The critical coupling of a finite-range well in three dimensions

(a) A particle in three dimensions has H = p² − λv, with ħ = 1, v = 4 − r for r < 1 and v = 0 beyond. Enclose the coupling λ₁ above which it has a negative level with angular momentum ℓ = 1.
(b) As in (a), with v = 4 − r³ in place of 4 − r.
(c) As in (a), with v = 4 − r⁴ in place of 4 − r.

Bounds are rounded outwards (lower ones down, upper ones up), and β is rounded up. Gaps and percentages come from the rounded numbers as printed.

(a) Writing ψ = rYf(r), with Y a spherical harmonic, makes f a radial function in 5 dimensions, with ∇²f = f″ + 4f′/r and weight r⁴. At zero energy f ∝ 1/r³ outside, so f′(1) = −3f(1). Let G invert f ↦ −∇²f; here Grⁿ = ((n + 5)/3 − rⁿ⁺²)/((n + 2)(n + 5)). Then 1/λ₁ is the top eigenvalue of the positive Birman–Schwinger operator K = Gv. The trace of K is (Gv)(0) = 2/3 − 1/9 = 5/9, so λ₁ ≥ 9/5 = 1.8.

For f > 0 and g = Kf, −∇²g = vf, so Barta's inequality and the Rayleigh quotient of g give inf f/g ≤ λ₁ ≤ ∫vfg/∫vg². Integrals use ∫rⁿ = 1/(n + 5) with the weight.

With f = 1, vf = 4 − r and g = (1/90)h, where h = 50 − 36r² + 5r³.
  (50 − 36r² + 5r³)(f/g − 9/5) = 324r²/5 − 9r³ = r²(324/5 − 9r) ≥ 0
  ∫vfh = 40 − 25/3 − 144/7 + 7 − 5/9 = 1105/63
  ∫vh² = 2000 − 1250/3 − 14400/7 + 700 + 4684/9 − 1368/5 + 460/11 − 25/12 = 7106989/13860
So λ₁ ≥ 9/5 = 1.8 and λ₁ ≤ 90·(1105/63)/(7106989/13860) < 3.08.

By the trace, K's other eigenvalues are at most 5/9 − 7106989/21879000 ≤ 0.24 = β. This f has ∫vf² = 4/5 − 1/6 = 19/30, and Temple's inequality for K gives λ₁ ≥ (∫vfg − β∫vf²)/(∫vg² − β∫vfg) = (221/1134 − 0.24·(19/30))/(7106989/112266000 − 0.24·(221/1134)) > 2.59.

So 2.59 ≤ λ₁ ≤ 3.08, a gap of 16% of λ₁ itself. Numerically (uncertified) λ₁ ≈ 3.031. On the same scale the lower bounds 1.80, 1.80 and 2.59 miss it by 41%, 41% and 15%, and the upper by 1.6%.

(b) The trace of K is (Gv)(0) = 2/3 − 1/15 = 3/5, so λ₁ ≥ 5/3 > 1.666.

With f = 1, vf = 4 − r³ and g = (1/40)h, where h = 24 − 16r² + r⁵.
  (24 − 16r² + r⁵)(f/g − 5/3) = 80r²/3 − 5r⁵/3 = r²(1 − r)(5/3 + 5r/3 + 5r²/3) + 25r² ≥ 0
  ∫vfh = 96/5 − 64/7 − 3 + 2 − 1/13 = 4086/455
  ∫vh² = 2304/5 − 3072/7 − 72 + 1024/9 + 96 − 32 − 48/13 + 12/5 − 1/18 = 1034993/8190
So λ₁ ≥ 5/3 > 1.666 and λ₁ ≤ 40·(4086/455)/(1034993/8190) < 2.843.

By the trace, K's other eigenvalues are at most 3/5 − 1034993/2941920 ≤ 0.25 = β. This f has ∫vf² = 4/5 − 1/8 = 27/40, and Temple's inequality for K gives λ₁ ≥ (∫vfg − β∫vf²)/(∫vg² − β∫vfg) = (2043/9100 − 0.25·(27/40))/(1034993/13104000 − 0.25·(2043/9100)) > 2.439.

So 2.439 ≤ λ₁ ≤ 2.843, a gap of 14% of λ₁ itself. Numerically (uncertified) λ₁ ≈ 2.7976. On the same scale the lower bounds 1.666, 1.666 and 2.439 miss it by 40%, 40% and 13%, and the upper by 1.6%.

(c) The trace of K is (Gv)(0) = 2/3 − 1/18 = 11/18, so λ₁ ≥ 18/11 > 1.636.

With f = 1, vf = 4 − r⁴ and g = (1/270)h, where h = 165 − 108r² + 5r⁶.
  (165 − 108r² + 5r⁶)(f/g − 8/5) = 6 + 864r²/5 − 8r⁶ = r²(1 − r²)(8 + 8r²) + 824r²/5 + 6 ≥ 0
  ∫vfh = 132 − 432/7 − 55/3 + 128/11 − 1/3 = 14612/231
  ∫vh² = 21780 − 142560/7 + 2159 + 3840 − 15984/13 − 110 + 1180/17 − 25/21 = 28504876/4641
So λ₁ ≥ 8/5 = 1.6 and λ₁ ≤ 270·(14612/231)/(28504876/4641) < 2.781.

By the trace, K's other eigenvalues are at most 11/18 − 78388409/217974510 ≤ 0.26 = β. This f has ∫vf² = 4/5 − 1/9 = 31/45, and Temple's inequality for K gives λ₁ ≥ (∫vfg − β∫vf²)/(∫vg² − β∫vfg) = (7306/31185 − 0.26·(31/45))/(7126219/84582225 − 0.26·(7306/31185)) > 2.363.

So 2.363 ≤ λ₁ ≤ 2.781, a gap of 15% of λ₁ itself. Numerically (uncertified) λ₁ ≈ 2.7375. On the same scale the lower bounds 1.636, 1.600 and 2.363 miss it by 40%, 42% and 14%, and the upper by 1.6%.